Consistent marginals for the spin-½ Heisenberg chain of bow ties

Each cell n ∈ ℤ has spins aₙ, bₙ, cₙ, dₙ and fₙ of length ½ (ħ = 1), and

H = Σₙ [aₙ·cₙ + bₙ·cₙ + cₙ·dₙ + cₙ·fₙ + aₙ·bₙ + dₙ·fₙ + dₙ·aₙ₊₁ + fₙ·bₙ₊₁].

Bound the ground-state energy per cell, e, by requiring a cluster's density matrix to look translation invariant.

Gaps and percentages come from the printed, rounded numbers, unless stated otherwise.

On the consecutive sites a₁, b₁, c₁, d₁, f₁, a₂, b₂, c₂ (written a₁…c₂), sharing each term equally among its copies gives

K = (1/2) (a₁·c₁ + a₂·c₂ + b₁·c₁ + b₂·c₂ + a₁·b₁ + a₂·b₂) + c₁·d₁ + c₁·f₁ + d₁·f₁ + d₁·a₂ + f₁·b₂,

whose translates add up to H. The lowest sectors of K begin at −2.563 for total spin 0 (14 multiplets), −2.345 for 1 (28) and −1.606 for 2 (20). The lowest is a root of 4λ³ + 15λ² + 11λ − 3. So e ≥ −2.563 (bounds are verified and rounded outwards). Averaged over translations, the true state has the same reduced density matrix (marginal) on a₁b₁c₁ and a₂b₂c₂, and minimizing ⟨K⟩ under that condition raises the bound to −2.427. To see what matters, each row below requires one more operator to have the same mean on all its copies in the cluster. Each was picked for its gain and simplicity, from up to 13 tried at that step.

operator | copies' means in the previous optimal density matrix | e ≥ | part of the full gain so far | lost if only this row is dropped (from unrounded values)
aₙ·bₙ | −0.75, −0.04 | −2.434 | 95% | 23%
aₙ·cₙ | −0.250, −0.203 | −2.434 | 95% | 5%
bₙ·cₙ | −0.28, −0.19 | −2.427 | 100% | 5%

The multipliers of these conditions add terms that cancel between translates. Rounded, they give the certificate

K′ = 0.4 a₁·c₁ + 0.6 a₂·c₂ + 0.4 b₁·c₁ + 0.6 b₂·c₂ + c₁·d₁ + c₁·f₁ + 0.2 a₁·b₁ + 0.8 a₂·b₂ + d₁·f₁ + d₁·a₂ + f₁·b₂.

The lowest sectors of K′ begin at −2.419 for total spin 0, −2.4331 for 1 and −1.786 for 2. So e ≥ −2.434. The last row's −2.427 uses the multipliers before rounding, in a separate certificate.

Matrix-product states of bond dimension χ give e ≤ −1.912 (χ = 2), −2.308 (χ = 4), −2.347 (χ = 8), −2.352 (χ = 16) and −2.353 (χ = 32). The best product state found has −1.250, so the correlation energy is about 1.103. The table's three lower bounds impose no condition, equal means for the terms of H, and equal marginals. The gap from the third to −2.353 is given relative to the correlation energy.

best cluster tried of each length | states | no condition | terms of H | marginals | gap | time
c₁…c₂ | 64 | −2.533 | −2.533 | −2.533 | 16% | 0.07 s
b₁…c₂ | 128 | −2.617 | −2.500 | −2.500 | 13% | 0.03 s
a₁…c₂ | 256 | −2.563 | −2.427 | −2.427 | 6.7% | 0.2 s
d₁…b₃ | 512 | −2.424 | −2.424 | −2.424 | 6.4% | 0.08 s
a₁…f₂ | 1024 | −2.619 | −2.426 | −2.424 | 6.4% | 0.5 s
c₁…c₃ | 2048 | −2.399 | −2.387 | −2.386 | 3.0% | 0.7 s
b₁…c₃ | 4096 | −2.556 | −2.387 | −2.385 | 2.9% | 6 s

Hence −2.385 ≤ e ≤ −2.353. The lower bound comes from the marginals on b₁…c₃, by a separate certificate that is not printed. On b₁…c₃, operators outside H close 6% of the gap left at −2.387.

uncertified mean | optimum on 8 spins | on 12 | trial state
aₙ·cₙ | −0.232 | −0.225 | −0.206
bₙ·cₙ | −0.232 | −0.222 | −0.206
cₙ·dₙ | −0.231 | −0.223 | −0.206
cₙ·fₙ | −0.231 | −0.224 | −0.206
aₙ·bₙ | −0.167 | −0.173 | −0.196
dₙ·fₙ | −0.167 | −0.173 | −0.196
dₙ·aₙ₊₁ | −0.582 | −0.572 | −0.569
fₙ·bₙ₊₁ | −0.582 | −0.573 | −0.569

The optimum has entropy 1.90 bits on a₁…c₂ but 2.39 on a₁b₁c₁, a drop that no translation-invariant state can have. On b₁…c₃ the drop is 0.57 bits.